Seven quantum particles joined as a network of 14 bonds: bounds from springs

Seven distinguishable particles of mass 1 move in the two-dimensional continuum at zero total momentum. They are bonded along 15, 16, 17, 24, 26, 27, 34, 35, 36, 37, 45, 47, 56, 67, and H = Σpᵢ²/2mᵢ + Σ_bonds v(r), with ħ = 1. Bound the ground-state energy E for v = ln r and v = r⁶.

Bounds are rounded outwards (lower ones down, upper ones up), and the constants in their formulas in the safe direction. Percentages come from the printed numbers.

If the kinetic energy is at least Σap², with each p conjugate to its bond, then E is at least the sum of the lowest levels e(a) of ap² + v. The naive split divides each particle's 1/2m equally among its bonds. Any springs kr²/2 on the bonds give a split that wastes nothing: if their ground state has ⟨r²⟩ = D on a bond, then a = kD²/2 and p = Σₗ⟨rₗ·r⟩pₗ/⟨r²⟩ (optimized Hall–Post). In the tables D, a and e are rounded down in turn, and sums count each bond of a row. For k = 1 the normal modes' z = ω² solve (z³ − 14z² + 61z − 81)(z³ − 14z² + 63z − 91) = 0, and are 2.54, 3.20, 4.55, 4.76, 6.25, 6.70, so Σω = ΣD ≈ 12.79.
bonds | naive a | D | a
15, 24 | 1/6 + 1/8 = 7/24 | 0.97443 | 0.47475
16, 27 | 1/6 + 1/10 = 4/15 | 0.92951 | 0.43199
17, 26 | 1/6 + 1/10 = 4/15 | 0.94829 | 0.44962
34, 35 | 1/8 + 1/8 = 1/4 | 0.90946 | 0.41355
36, 37 | 1/8 + 1/10 = 9/40 | 0.87763 | 0.38511
45 | 1/8 + 1/8 = 1/4 | 0.92878 | 0.43131
47, 56 | 1/8 + 1/10 = 9/40 | 0.87561 | 0.38334
67 | 1/10 + 1/10 = 1/5 | 0.82712 | 0.34206

For v = ln r, scaling gives e(a) ≥ 0.526508 + (ln a)/2. The best springs obey k ∝ 1/D, solved by iteration (0.06 s) and rounded.
bond | naive e | e at k = 1 | tuned k | D | a | e
15 (×2) | −0.0896 | 0.15402 | 0.81 | 1.06012 | 0.45516 | 0.13295
16 (×2) | −0.1344 | 0.10683 | 0.86 | 0.99847 | 0.42868 | 0.10298
17 (×2) | −0.1344 | 0.12683 | 0.84 | 1.02075 | 0.43761 | 0.11329
34 (×2) | −0.1667 | 0.08501 | 0.89 | 0.96142 | 0.41132 | 0.08231
36 (×2) | −0.2194 | 0.04939 | 0.94 | 0.91419 | 0.39279 | 0.05926
45 | −0.1667 | 0.10604 | 0.87 | 0.99192 | 0.42799 | 0.10218
47 (×2) | −0.2194 | 0.04709 | 0.93 | 0.92324 | 0.39635 | 0.06377
67 | −0.2783 | −0.00988 | 1 | 0.85914 | 0.36906 | 0.02810
Summing over bonds gives E ≥ −2.3728 (naive), 1.23450 (k = 1) and 1.23940 (tuned k). Parabolas α + 1.36 kr²/2 that touch v lie above it, so envelope theory gives Σα + Σω ≤ −8.2958 + 12.0191 × √1.36, and E ≤ 5.7208. A Gaussian with variances sD has ⟨H⟩ ≤ 3.0048/s + 7 ln s + 0.60005, so E ≤ 1.6802 at s = 0.429. Write it as exp(−ρ²/4s). Any function of this hyperradius ρ sees at most −1.0016∇² + 14 ln ρ − 16.194 in 12 dimensions, the operator that reproduces those terms, so E ≤ 1.5859.
Thus 1.23940 ≤ E ≤ 1.5859. Relative to ⟨T⟩ = 7, the three splits fall short by 57%, 5.0% and 5.0%, and the envelope misses by 59%. Tuning the springs closes 1% of the gap left at k = 1.

For v = r⁶, scaling gives e(a) ≥ 2.60938 a^(3/4). The best springs obey k ∝ D², solved by iteration (0.06 s) and rounded.
bond | naive e | e at k = 1 | tuned k | D | a | e
15 (×2) | 1.035 | 1.4924 | 1 | 0.99412 | 0.49413 | 1.5378
16 (×2) | 0.968 | 1.3904 | 0.94 | 0.96213 | 0.43507 | 1.3978
17 (×2) | 0.968 | 1.4327 | 0.97 | 0.97782 | 0.46372 | 1.4663
34 (×2) | 0.922 | 1.3456 | 0.92 | 0.95109 | 0.41610 | 1.3518
36 (×2) | 0.852 | 1.2756 | 0.88 | 0.93064 | 0.38107 | 1.2655
45 | 0.922 | 1.3887 | 0.94 | 0.96329 | 0.43612 | 1.4003
47 (×2) | 0.852 | 1.2712 | 0.86 | 0.92265 | 0.36605 | 1.2279
67 | 0.780 | 1.1671 | 0.79 | 0.88488 | 0.30928 | 1.0821
Summing over bonds gives E ≥ 12.896 (naive), 18.9716 (k = 1) and 18.9766 (tuned k). Parabolas α + 2.43 kr²/2 that touch v lie below it, so envelope theory gives Σα + Σω ≥ −6.371 + 12.273 × √2.43, and E ≥ 12.760. A Gaussian with variances sD has ⟨H⟩ ≤ 3.0684/s + 581.12 s³, so E ≤ 19.975 at s = 0.205. Functions of its hyperradius see at most −1.0228∇² + 0.21620 ρ⁶ in 12 dimensions, so E ≤ 19.638.
Thus 18.9766 ≤ E ≤ 19.638. Relative to the best upper bound, the three splits fall short by 34%, 3.4% and 3.4%, and the envelope misses by 35%. Tuning the springs closes under 1% of the gap left at k = 1.